The magnetization curve of the spin-(½, 3/2, 3/2) Heisenberg twisted AB₂ chain

Each cell n ∈ ℤ has spins aₙ, bₙ and cₙ of lengths ½, 3/2 and 3/2 (ħ = 1), and

H = H₀ − h Sᶻ_total, with H₀ = Σₙ [−aₙ·bₙ − cₙ·aₙ₊₁ + 2 (aₙ·cₙ + bₙ·aₙ₊₁)].

Bound M, the ground state's Sᶻ per cell, for h ≥ 0.

Bounds on energies, M and h are rounded outwards (lower ones down, upper ones up). Widths come from the printed bounds.

Let e(h) be the ground-state energy per cell. At h = 4, the translates of

K = −a₁·b₁ − c₁·a₂ + 2 a₁·c₁ + 2 b₁·a₂ − 2 aᶻ₁ − 2 aᶻ₂ − 4 bᶻ₁ − 4 cᶻ₁

add up to H. The lowest sectors of K begin at −10.376 for total Sᶻ = 1 (12 states), −13.716 for 2 (8), −13.5 for 3 (4) and −12.5 for 4 (1). So e(4) ≥ −13.716.

Below, L ≤ e comes in the same way from clusters of up to seven spins, with optimized weights. These are separate certificates, which are not printed, and L(4) = −13.511 improves on the bound from K. A matrix-product state with ⟨H₀⟩ ≤ ε and magnetization m (both rounded safely) gives e ≤ U = ε − hm, rounded up. Reversing all spins shows that M ≥ 0 for h > 0. A ground state at h is a trial state at h′, so (h′ − h)M ≤ U(h) − L(h′), and the best h′ on each side gives the last column. A cluster certificate proves M = 3.5 for h > 5.632.

h | ε | m | U | L | proved M
0 | −5.2938 | 0 | −5.2938 | −5.414 | within ±0.68
0.5 | −5.0471 | 0.9632 | −5.5287 | −5.632 | 0.22 to 1.59
1 | −4.4604 | 1.7631 | −6.2235 | −6.32 | 1.18 to 2.21
1.5 | −3.8249 | 2.2787 | −7.2429 | −7.328 | 1.84 to 2.51
2 | −3.4679 | 2.5 | −8.4679 | −8.524 | 2.27 to 2.53
2.5 | −3.4679 | 2.5 | −9.7179 | −9.757 | 2.38 to 2.53
3 | −3.4679 | 2.5 | −10.9679 | −11 | 2.443 to 2.544
3.5 | −3.4679 | 2.5 | −12.2179 | −12.25 | 2.46 to 2.59
4 | −3.4679 | 2.5 | −13.4679 | −13.511 | 2.47 to 2.76
4.5 | −2.4124 | 2.7448 | −14.764 | −14.847 | 2.51 to 2.96
5 | −1.2217 | 2.9955 | −16.1992 | −16.244 | 2.70 to 3.21
5.5 | 0.3731 | 3.2982 | −17.767 | −17.8 | 3.04 to 3.47
6 | 1.5 | 3.5 | −19.5 | −19.5 | 3.5

The trial energy −3.4679 − 2.5h exceeds L(1.5) by at most 0.111 and L(4) by at most 0.0431, so 2.5 − 0.111/(h − 1.5) ≤ M ≤ 2.5 + 0.0431/(4 − h) in between. For 2.5 ≤ h ≤ 3.5, this keeps M within 2.38 to 2.59, where 5/2 is 5/7 of saturation. The trial state at h = 2 has, averaged over n, ⟨aᶻₙ⟩ = −0.163, ⟨bᶻₙ⟩ = 1.331, ⟨cᶻₙ⟩ = 1.331, ⟨aₙ·bₙ⟩ = 0.017, ⟨cₙ·aₙ₊₁⟩ = 0.017, ⟨aₙ·cₙ⟩ = −0.858 and ⟨bₙ·aₙ₊₁⟩ = −0.858.

At h = 3, the rows 2 and 4 give (−8.524 + 10.9679)/1 ≤ M ≤ (−10.9679 + 13.511)/1. That interval depends on the cluster (a run of sites in the order a₁, b₁, c₁, a₂, …) as follows.

best of up to three clusters of each length, by the sum of both L | L(2) | L(4) | M(3) | width, as a part of saturation | time
a₁…a₂ | −9.288 | −13.716 | 1.67 to 2.75 | 31% | 0.03 s
b₁…c₂ | −8.557 | −13.754 | 2.41 to 2.79 | 11% | 0.09 s
a₁…c₂ | −8.557 | −13.56 | 2.41 to 2.60 | 5.4% | 0.1 s
first table (up to 7 spins) | −8.524 | −13.511 | 2.443 to 2.544 | 2.9% | 0.6 s

The rounded table can't prove an exactly flat plateau, but it limits how wide one can be. A state of magnetization M has ⟨H₀⟩ ≥ L + hM for every row of the first table. To be a ground state it must lie at or below every trial energy, which is possible only between the fields listed here for chosen values of M.

M | ⟨H₀⟩ ≥ | lowest h | highest h
1/2 | −5.382 | 0 | (−5.0471 + 5.382)/(0.9632 − 0.5) ≤ 0.73
3/2 | −4.82 | (−4.82 + 5.0471)/(1.5 − 0.9632) ≥ 0.42 | (−3.8249 + 4.82)/(2.2787 − 1.5) ≤ 1.28
5/2 | −3.5 | (−3.5 + 3.8249)/(2.5 − 2.2787) ≥ 1.46 | (−2.4124 + 3.5)/(2.7448 − 2.5) ≤ 4.45